The mixture A₂₀B₆ in a one-dimensional trap, with Gaussian forces

20 bosons A of mass 6 and six bosons B of mass 1 move in ℝ, each with p²/2m + ½mx² (ħ = ω = 1). A pair at distance r has V = 0.2 exp(−r²/2.25) for AA, V = 0.8 exp(−r²/2.25) for AB and V = 0.4 exp(−r²/2.25) for BB. E is the ground-state energy.

Bounds, including those on the pairs' levels, are rounded outwards (lower ones down, upper ones up). The gap and percentages come from the printed numbers.

The total mass is 120 + 6 = 126. Post's identity makes H − 1/2 a sum of pair terms ½wp² + ½kr² + V, with k = mm′/126 and w = (m + m′)²/(126mm′). Bazley's projection certifies their levels.
pair | number | k | w | √(wk) | first order | level ≥
AA | 190 | 2/7 | 2/63 | 0.09524 | 0.0476 + 0.1867 | 0.2323
AB | 120 | 1/21 | 7/108 | 0.05556 | 0.0278 + 0.6492 | 0.2607
BB | 15 | 1/126 | 2/63 | 0.01587 | 0.0079 + 0.2910 | 0.0637
So E ≥ 0.5 + 190 × 0.2323 + 120 × 0.2607 + 15 × 0.0637 = 76.8765.

The internal kinetic energy of A₂₀ and B₆ can be reshared, since any normalized mix of pᵢ − P/N, pⱼ − P′/N′ and two species' relative momentum is conjugate to r, with P and P′ their total momenta. A share s from N bosons of total mass M gives like pairs w = 4s/M, and n unlike pairs √w = Σ√(s(N − 1)²/Mn) + √((M + M′)²/126MM′n). A gives 0.69 (was 20/21) to AA and 0.31 (was 1/21) to AB; B gives 0.936 (was 20/21) to AB and 0.064 (was 1/21) to BB (0.39 s to optimize).
pair | w, rounded down | √(wk) | first order | level ≥
AA | 0.69 × 1/30 ≥ 0.023000 | 0.08106 | 0.0405 + 0.1885 | 0.2272
AB | [√(0.31 × 361/14400) + √(0.936 × 5/144) + √(7/4800)]² ≥ 0.094017 | 0.06691 | 0.0335 + 0.6277 | 0.2730
BB | 0.064 × 2/3 ≥ 0.042666 | 0.01840 | 0.0092 + 0.2807 | 0.0669
Now E ≥ 0.5 + 190 × 0.2272 + 120 × 0.2730 + 15 × 0.0669 = 77.4315.

From above take exp(−½Σar²), with a = 0.21 for AA, 0.0058 for AB and −0.0052 for BB. A pair has ⟨r²⟩ = (1/2)R and ⟨exp(−r²/2.25)⟩ = (1 + R/2.25)^(−1/2), where R is its resistance in a network of conductances a. Modes within A have stiffness 20 × 0.21 + 6 × 0.0058 = 4.2348 and within B have stiffness 20 × 0.0058 − 6 × 0.0052 = 0.0848. Energies are rounded up.
pair | R | (1/4)a(1/m + 1/m′) | (1/4)kR | ⟨V⟩ | all such pairs
AA | 2/4.2348 ≈ 0.4723 | 0.0175 | 0.0338 | 0.1819 | 44.3080
AB | (19/20)/4.2348 + (5/6)/0.0848 + 1/0.6960 ≈ 11.49 | 0.0017 | 0.1368 | 0.3238 | 55.4760
BB | 2/0.0848 ≈ 23.58 | −0.0026 | 0.0468 | 0.1181 | 2.4345
With the centre of mass, E ≤ 102.7185.

So 77.4315 ≤ E ≤ 102.7185. The gap 25.2870 is 34% of the trial state's Σ|⟨V⟩| = 75.2, and resharing closed 2% of Post's. Gaussians of the unrounded widths overshoot the reshared levels by totals of 0.1283 for AA, 22.7575 for AB and 1.4768 for BB, leaving 0.9244 for the trial state's extra kinetic energy and rounding.

Changing only AB gives:
V for AB | A's share to AB | Post | reshared | upper
−0.8 exp(−r²/2.25) | 0.557 | −37.712 | −35.847 | −31.225
0.4 exp(−r²/2.25) | 0.22 | 71.272 | 71.559 | 81.340
1.6 exp(−r²/2.25) | 0.369 | 82.288 | 83.039 | 136.986